Whole electrons as constraints: KrC⁺ as its bond stretches, (9e, 7o)

The bond length is set to r = 2.08, 3, 3.5 and 4.2 Å. At each point H is the Coulomb Hamiltonian of 9 electrons in the 7 active orbitals of a ²B₁ CASSCF/cc-pVDZ solution, with 16 inner orbitals (9 a₁, 1 a₂, 3 b₁, 3 b₂) kept full. This finite model is defined by its integrals in double precision, and its lower bounds say nothing about the continuum.

The active orbitals are rotated to diagonalize their Löwdin population on one side of the bond, A (Kr), assigned to A if that exceeds ½, and made natural within each side. At 4.2 Å, A has orbitals 1, 2 and 3 of these (C2v labels):
1 (b₁): Kr 4pπ
2 (b₂): Kr 4pπ
3 (a₁): Kr 4pσ
4 (a₁): C 2sσ
5 (b₁): C 2pπ
6 (a₁): C 2pσ
7 (b₂): C 2pπ

E(r) is H's lowest doublet eigenvalue, in millihartree (mEh) from −2789.326 hartree, and the stretching energy is E(4.2 Å) − E(2.08 Å). Do the density-matrix lower bounds share out fractions of an electron, and what does it buy to forbid that?

Energy bounds are rounded outwards (lower ones down, upper ones up). The gaps and percentages that follow come from the printed numbers, and are rounded up where marked ≤.

⟨H⟩ is linear in the one- and two-electron density matrices (the moments), so its minimum under conditions that every state obeys is a lower bound, here certified in interval arithmetic. The minimizing moments are called the optimum. With annihilators a, occupations n = a†a and their total N, ⟨B†B⟩ ≥ 0 for any linear combination B of monomials aa (D), a†a† (Q) or a†a (G). For aaa (T1) or a†aa (T2), the three-electron terms cancel in ⟨B†B + BB†⟩ ≥ 0. With S_z = S = 1/2, the sum rules are ⟨X(N↑ − 5)⟩ = ⟨X(N↓ − 4)⟩ = ⟨XS₊⟩ = 0 for X = 1 or a†a.

A count K, meaning a sum of occupations with integer coefficients, has integer eigenvalues, so ⟨(K − j)(K − j − 1)⟩ ≥ 0 for every whole j. This cut is linear in the moments. It says that if ⟨K⟩ has the fractional part f, then K's variance is at least f(1 − f), where G only asks for 0.

Full CI gives a numerically exact trial state Ψ, and a stretching energy of 22.748 mEh. Each lower bound below is followed by its gap to the trial energy, as a share of that. N_A counts the active electrons on A, and is listed by its mean and variance (rounded and uncertified).
r | E ≤ | N_A in Ψ | E ≥ by DQG | its N_A | E ≥ by DQG+T1+T2 | its N_A
2.08 Å | −0.253 | 5.459, 0.328 | −3.14 (13%) | 5.452, 0.324 | −0.278 (0.11%) | 5.459, 0.328
3 Å | 13.330 | 5.923, 0.072 | 12.405 (4.1%) | 5.920, 0.075 | 13.329 (≤ 0.0044%) | 5.923, 0.072
3.5 Å | 19.171 | 5.980, 0.020 | 18.404 (3.4%) | 5.977, 0.023 | 19.170 (≤ 0.0044%) | 5.980, 0.020
4.2 Å | 22.495 | 5.998, 0.002 | 21.775 (3.2%) | 5.995, 0.005 | 22.494 (≤ 0.0044%) | 5.998, 0.002
At 4.2 Å neither optimum clearly breaks the cut for N_A, but other counts can still be too sharp.

At 4.2 Å, Ψ has the leading weights |2222100⟩ 0.951, |2220102⟩ 0.023, |2220120⟩ 0.023, |2212110⟩ 0.0022 (digits are occupations), and the mean occupations 2.00, 2.00, 2.00, 1.91, 1.00, 0.05, 0.05. The DQG optimum has 2.00, 2.00, 2.00, 1.90, 0.98, 0.06, 0.06. A search over coefficients 0 and ±1 now adds, at first one at a time, cuts that are violated by over 0.001 (n with no arrow counts both spins). Each line describes the optimum under the cuts above it, only the first few are shown, and a sum marked ≈ was taken before rounding. From DQG, each line's cut is the best of up to six tried.

From DQG, where E ≥ 21.775:
K = n₃↑ + n₅↑ + n₆↑ − n₆↓ has the mean 1.9852 and the variance 0.0126, below 0.9852×0.0148 = 0.0146 (in Ψ, 1.9990 and 0.0010). Imposing ⟨(K − 1)(K − 2)⟩ ≥ 0 gives E ≥ 21.787, with 1.7% of the gap closed.
K = n₁ + n₂ + n₃ + n₅ + n₇↑ − n₇↓ has the mean 6.9913 and the variance 0.0034, below 0.9913×0.0087 = 0.0086 (in Ψ, 6.9977 and 0.0023). Imposing ⟨(K − 6)(K − 7)⟩ ≥ 0 gives E ≥ 21.817, with 5.8% of the gap closed so far.
K = n₂ + n₃↓ + n₅↑ + n₆↓ + n₇↑ − n₅↓ − n₆↑ − n₇↓ has the mean 3.9872 and the variance 0.0062, below 0.9872×0.0128 = 0.0126 (in Ψ, 3.9987 and 0.0015). Imposing ⟨(K − 3)(K − 4)⟩ ≥ 0 gains next to nothing.
K = n₅↑ + n₇↑ − n₅↓ − n₇↓ has the mean 0.9933 and the variance 0.0023, below 0.9933×0.0067 = 0.0067 (in Ψ, 1.0000 and 0.0001). Imposing ⟨K(K − 1)⟩ ≥ 0 gives E ≥ 21.851, with 11% of the gap closed so far.
K = n₄↓ + n₅↓ + n₆↓ + n₇↑ has the mean 1.0210 and the variance 0.0183, below 0.0210×0.9790 = 0.0206 (in Ψ, 1.0011 and 0.0011). Imposing ⟨(K − 1)(K − 2)⟩ ≥ 0 gives E ≥ 21.874, with 14% of the gap closed so far.

At 3 Å, the orbitals are 1 [Kr 4pπ, b₁], 2 [Kr 4pπ, b₂], 3 [Kr 4pσ, a₁], 4 [C 2sσ, a₁], 5 [C 2pπ, b₁], 6 [C 2pσ, a₁] and 7 [C 2pπ, b₂], with the first 3 on A. Ψ has the leading weights |2222100⟩ 0.880, |2212110⟩ 0.070, |2220102⟩ 0.022, |2220120⟩ 0.021, and the mean occupations 2.00, 2.00, 1.93, 1.91, 1.00, 0.12, 0.05. The DQG optimum has 2.00, 2.00, 1.92, 1.91, 0.99, 0.12, 0.06.

From DQG, where E ≥ 12.405:
K = n₂↑ + n₅↑ + n₇↑ − n₇↓ has the mean 1.9943 and the variance 0.0038, below 0.9943×0.0057 = 0.0057 (in Ψ, 1.9981 and 0.0020). Imposing ⟨(K − 1)(K − 2)⟩ ≥ 0 gives E ≥ 12.435, with 3.2% of the gap closed.
K = n₃↑ + n₅↑ + n₆↑ − n₆↓ has the mean 1.9549 and the variance 0.0411, below 0.9549×0.0451 = 0.0431 (in Ψ, 1.9668 and 0.0322). Imposing ⟨(K − 1)(K − 2)⟩ ≥ 0 gives E ≥ 12.453, with 5.2% of the gap closed so far.

The lower bounds after up to 15 such cuts each (at most 12 a round), with the share of each gap that the cut for N_A alone closes, and that all of them close (– if the search found none violated by over 0.001 at the start, or there was no gap):
r | DQG and cuts | N_A alone | all cuts | DQG+T1+T2 and cuts | N_A alone | all cuts
2.08 Å | −3.05 (12%) | – | 3.1% | −0.278 (0.11%) | – | –
3 Å | 12.453 (3.9%) | – | 5.2% | 13.329 (≤ 0.0044%) | – | –
3.5 Å | 18.525 (2.8%) | – | 16% | 19.170 (≤ 0.0044%) | – | –
4.2 Å | 21.874 (2.7%) | – | 14% | 22.494 (≤ 0.0044%) | – | –

At 4.2 Å, DQG with cuts (14 s, the whole search included) is still looser than DQG+T1+T2 without (4.1 s). In this orbital space the stretching energy is at least 21.775 − (−0.253) = 22.028 mEh by DQG, and at least 22.494 − (−0.253) = 22.747 by DQG+T1+T2.